Three lower bounds compared for a three-term power-law potential in three dimensions

(a) A particle in three dimensions has H = −∇² + V with V = r²/2 + r/2 + 4/r² (ħ²/2m = 1). E₀ is its lowest energy with angular momentum ℓ = 1. Bound E₀ by a solvable potential, by a factorization and by Temple's inequality.
(b) As in (a), with V = r²/2 + 2r + 4/r².

Bounds are rounded outwards (lower ones down, upper ones up), and energy variances are rounded up. Gaps, percentages and ratios of misses come from the rounded numbers as printed.

(a) Writing ψ = rYf(r), with Y a spherical harmonic, makes f a radial function in 5 dimensions, with ∇²f = f″ + 4f′/r and weight r⁴.

The isotonic potential V₀ = 49r²/100 + 259/(100r²) has levels eₙ = (7/10)(4n + 32/5). Since
  r²(V − V₀ − 34/25) = r⁴/100 + r³/2 − 34r²/25 + 141/100 = (r − 5/3)²(r²/100 + 8r/15 + 179/3600) + (49/144)(r − 29/15)² ≥ 0
min–max gives E₀ ≥ 112/25 + 34/25 = 146/25.

For real W(r), integrating ‖f′ + Wf‖² by parts gives H = A†A + U, with A = d/dr + W and U = V + div W − W², where div W = W′ + 4W/r (it is enough to treat f that vanish near r = 0). As A†A ≥ 0, E₀ ≥ inf U, and a number lies under U if the difference can be written with no negative term. With W = kr + b + a/r, U = (1/2 − k²)r² + (1/2 − 2bk)r − 2ak − b² + 5k + (4b − 2ab)/r + (−a² + 3a + 4)/r², and inf U is largest near a = −1.00, b = 0.167 and k = 0.707. For W = 7r/10 + 7/40 − 1/r,
  div W = 7/2 + 7/(10r) − 3/r² and W² = 49r²/100 + 49r/200 − 2191/1600 − 7/(20r) + 1/r²
  U = r²/100 + 51r/200 + 7791/1600 + 21/(20r)
  r(U − 95/16) = r³/100 + 51r²/200 − 1709r/1600 + 21/20 = (r − 2)²(r/100 + 17/100) + (1/8)(r − 137/80)² + 7/2048 ≥ 0
so E₀ ≥ 95/16 > 5.937.

Let E₁ be the next level in this sector. The isotonic potential V₀ = 49r²/100 + 259/(100r²) has levels eₙ = (7/10)(4n + 32/5). Since
  r²(V − V₀ − 5/4) = r⁴/100 + r³/2 − 5r²/4 + 141/100 = (r − 5/3)²(r²/100 + 8r/15 + 1/2) + 5r/27 + 19/900 ≥ 0
min–max gives E₁ ≥ 182/25 + 5/4 = 853/100 > 17/2. If E₁ ≥ ρ, then (H − E₀)(H − ρ) ≥ 0, so a state of mean energy η < ρ and variance σ² gives Temple's bounds η − σ²/(ρ − η) ≤ E₀ ≤ η.

For f = φ = r^(7/2) e^(−3r), (H + 9)f = (r²/2 + r/2 + 33/r − 75/(4r²))φ. Averaging over the normalized φ², ⟨rⁿ⁺¹⟩/⟨rⁿ⟩ = (n + 12)/6, so ⟨1/r⁴⟩ = 9/55, ⟨1/r³⟩ = 12/55, ⟨1/r²⟩ = 18/55, ⟨1/r⟩ = 6/11, ⟨r⟩ = 2, ⟨r²⟩ = 13/3, ⟨r³⟩ = 91/9 and ⟨r⁴⟩ = 455/18. Then
  (f, (H + 9)f) = ⟨r²/2 + r/2 + 33/r − 75/(4r²)⟩ = 13/6 + 1 + 18 − 135/22 = 496/33
  ‖(H + 9)f‖² = ⟨r⁴/4 + r³/2 + r²/4 + 33r + 57/4 − 75/(4r) + 1089/r² − 2475/(2r³) + 5625/(16r⁴)⟩ = 455/72 + 91/18 + 13/12 + 66 + 57/4 − 225/22 + 1782/5 − 270 + 10125/176 = 597721/2640
so η = −9 + 496/33 = 199/33 and σ² = 597721/2640 − (496/33)² < 0.5. Thus E₀ ≥ 199/33 − 0.5/(17/2 − 199/33) = 31348/5379 > 5.827.

So 5.937 ≤ E₀ ≤ 6.031, a gap of 4.0% of the height above the bottom of the well (2.36). Numerically (uncertified) E₀ ≈ 5.9953. On the same scale the lower bounds 5.840, 5.937 and 5.827 miss it by 6.6%, 2.5% and 7.1%, and the upper by 1.5%. Here the factorization comes 0.1553/0.0583 ≈ 2.7 times closer than the solvable potential.

(b) The isotonic potential V₀ = 49r²/100 + 25/(64r²) has levels eₙ = (7/10)(4n + 21/4). Since
  r²(V − V₀ − 231/50) = r⁴/100 + 2r³ − 231r²/50 + 231/64 = (r − 3/2)²(r²/100 + 203r/100 + 483/800) + (27/32)(r − 49/30)² ≥ 0
min–max gives E₀ ≥ 147/40 + 231/50 = 1659/200.

With W = kr + b + a/r, U = (1/2 − k²)r² + (2 − 2bk)r − 2ak − b² + 5k + (4b − 2ab)/r + (−a² + 3a + 4)/r², and inf U is largest near a = −1.00, b = 0.571 and k = 0.707. For W = 7r/10 + 3/5 − 1/r,
  div W = 7/2 + 12/(5r) − 3/r² and W² = 49r²/100 + 21r/25 − 26/25 − 6/(5r) + 1/r²
  U = r²/100 + 29r/25 + 227/50 + 18/(5r)
  r(U − 173/20) = r³/100 + 29r²/25 − 411r/100 + 18/5 = (1/100)r(r − 2)² + (6/5)(r − 83/48)² + 23/1920 ≥ 0
so E₀ ≥ 173/20 = 8.65.

The isotonic potential V₀ = 49r²/100 + 25/(64r²) has levels eₙ = (7/10)(4n + 21/4). Since
  r²(V − V₀ − 9/2) = r⁴/100 + 2r³ − 9r²/2 + 231/64 = (r − 3/2)²(r²/100 + 203r/100 + 627/400) + 27r/200 + 33/400 ≥ 0
min–max gives E₁ ≥ 259/40 + 9/2 = 439/40 > 87/8.

For f = φ = r³ e^(−3r), (H + 9)f = (r²/2 + 2r + 30/r − 14/r²)φ. Averaging over the normalized φ², ⟨rⁿ⁺¹⟩/⟨rⁿ⟩ = (n + 11)/6, so ⟨1/r⁴⟩ = 9/35, ⟨1/r³⟩ = 3/10, ⟨1/r²⟩ = 2/5, ⟨1/r⟩ = 3/5, ⟨r⟩ = 11/6, ⟨r²⟩ = 11/3, ⟨r³⟩ = 143/18 and ⟨r⁴⟩ = 1001/54. Then
  (f, (H + 9)f) = ⟨r²/2 + 2r + 30/r − 14/r²⟩ = 11/6 + 11/3 + 18 − 28/5 = 179/10
  ‖(H + 9)f‖² = ⟨r⁴/4 + 2r³ + 4r² + 30r + 106 − 56/r + 900/r² − 840/r³ + 196/r⁴⟩ = 1001/216 + 143/9 + 44/3 + 55 + 106 − 168/5 + 360 − 252 + 252/5 = 346669/1080
so η = −9 + 179/10 = 89/10 and σ² = 346669/1080 − (179/10)² = 3131/5400. Thus E₀ ≥ 89/10 − (3131/5400)/(87/8 − 89/10) = 36715/4266 > 8.606.

So 8.650 ≤ E₀ ≤ 8.900, a gap of 8.2% of the height above the bottom of the well (3.05). Numerically (uncertified) E₀ ≈ 8.8568. On the same scale the lower bounds 8.295, 8.650 and 8.606 miss it by 18%, 6.8% and 8.2%, and the upper by 1.4%. Here the factorization comes 0.2508/0.2068 ≈ 1.2 times closer than Temple's inequality.